Quenched free energy of a disordered directed polymer on three lanes

A directed path runs along three lanes, and at each step stays, with weight x, or moves to an adjacent lane. It then gains the weight u, v or w of the lane it is in. Steps are independently of type A with x = 2, B with x = 6 or C with x = 4, equally likely, and u = 1, v = 1 and w = 2 throughout. Bound γ = lim ⟨ln Z⟩/N = −βf per step.

Bounds are rounded outwards (lower ones down, upper ones up), as are the least and greatest ratios below. Gaps come from the printed numbers.

The state is the lane. From the old state (row) to the new (column), the transfer matrices are A = [2 1 0; 1 2 2; 0 1 4], B = [6 1 0; 1 6 2; 0 1 12] and C = [4 1 0; 1 4 2; 0 1 8].

By Jensen, averaging Z itself bounds γ from above: (1/3)A + (1/3)B + (1/3)C = [4 1 0; 1 4 2; 0 1 8] has the characteristic polynomial λ³ − 16λ² + 77λ − 112 and top eigenvalue 8.4709, so γ ≤ 2.1367. Multiplying each type's matrix by some c > 0 only adds ⟨ln c⟩ to γ, but can improve this annealed bound (Morita). Annealing shifts the types' frequencies to 0.184, 0.483 and 0.333, and c = (5, 2, 3) counters that. It gives [34 10 0; 10 34 20; 0 10 68]/3, with eigenvalue 24.4741, and subtracting (1/3) ln 5 + (1/3) ln 2 + (1/3) ln 3 leaves γ ≤ 2.0639. Such weights on runs of 2 and 3 steps give 2.0635 and 2.0635. From below, ln Z is convex in the entries' logarithms, so each entry may be replaced by its geometric mean: [3.6342 1 0; 1 3.6342 2; 0 1 7.2685] has eigenvalue 7.7806, and γ ≥ 2.0516.

End the product of matrices with the column e = (1, 3, 4), which doesn't change γ. A step M after the k steps W multiplies Z by a weighted mean of the ratios of WMe's components to We's, whatever came earlier. So the mean logarithms of the least and greatest ratio bound γ.
k = 0: Ae = (5, 15, 19): 19/4 to 5; Be = (9, 27, 51): 9 to 51/4; Ce = (7, 21, 35): 7 to 35/4. So (1/3) ln(19/4) + (1/3) ln 9 + (1/3) ln 7 ≤ γ ≤ (1/3) ln 5 + (1/3) ln(51/4) + (1/3) ln(35/4), or 1.900 ≤ γ ≤ 2.109.
k = 1: AAe = (25, 73, 91): 91/19 to 5; ABe = (45, 165, 231): 9 to 231/19; ACe = (35, 119, 161): 7 to 161/19; BAe = (45, 133, 243): 81/17 to 5; BBe = (81, 273, 639): 9 to 213/17; BCe = (63, 203, 441): 7 to 147/17; CAe = (35, 103, 167): 167/35 to 5; CBe = (63, 219, 435): 9 to 87/7; CCe = (49, 161, 301): 7 to 43/5. So 1.902 ≤ γ ≤ 2.092.
k = 2: AAAe = (123, 353, 437): 437/91 to 123/25; AABe = (255, 837, 1089): 51/5 to 1089/91; AACe = (189, 595, 763): 189/25 to 109/13; ABAe = (223, 797, 1105): 4.783 to 223/45; ABBe = (435, 1905, 2829): 29/3 to 943/77; ABCe = (329, 1351, 1967): 329/45 to 281/33; ACAe = (173, 575, 771): 771/161 to 173/35; ACBe = (345, 1371, 1959): 69/7 to 12.168; ACCe = (259, 973, 1365): 37/5 to 195/23; BAAe = (223, 645, 1165): 4.794 to 223/45; BABe = (435, 1497, 2937): 29/3 to 979/81; BACe = (329, 1071, 2051): 329/45 to 8.441; BBAe = (403, 1329, 3049): 4.771 to 403/81; BBBe = (759, 2997, 7941): 253/27 to 12.428; BBCe = (581, 2163, 5495): 581/81 to 8.600; BCAe = (313, 987, 2107): 43/9 to 313/63; BCBe = (597, 2247, 5439): 199/21 to 37/3; BCCe = (455, 1617, 3773): 65/9 to 77/9; CAAe = (173, 499, 801): 801/167 to 173/35; CABe = (345, 1167, 2013): 69/7 to 12.054; CACe = (259, 833, 1407): 37/5 to 8.426; CBAe = (313, 1063, 2077): 4.774 to 313/63; CBBe = (597, 2451, 5385): 199/21 to 359/29; CBCe = (455, 1757, 3731): 65/9 to 8.578; CCAe = (243, 781, 1439): 4.780 to 243/49; CCBe = (471, 1809, 3699): 471/49 to 12.290; CCCe = (357, 1295, 2569): 51/7 to 367/43. The unrounded ratios give 1.942 ≤ γ ≤ 2.082.

Gaps are relative to the plain annealed bound's excess over the last row's midpoint, 0.0740.
k | sequences | γ ≥ | γ ≤ | gap | time
2 | 27 | 1.942 | 2.082 | 189% | <0.01 s
3 | 81 | 1.983 | 2.075 | 124% | <0.01 s
4 | 243 | 2.014 | 2.070 | 76% | <0.01 s
5 | 729 | 2.034 | 2.068 | 46% | <0.01 s
6 | 2,187 | 2.047 | 2.066 | 26% | 0.02 s
7 | 6,561 | 2.054 | 2.065 | 15% | 0.05 s
8 | 19,683 | 2.0582 | 2.0642 | 8.1% | 0.1 s
10 | 177,147 | 2.0618 | 2.0637 | 2.6% | 1 s

The periodic chain ABC = [60 47 32; 47 96 254; 14 91 420] grows at 2.0603 per step, below γ. Long pure stretches, with eigenvalues 4.8136, 12.3243 and 8.4709, give 2.0732, above γ.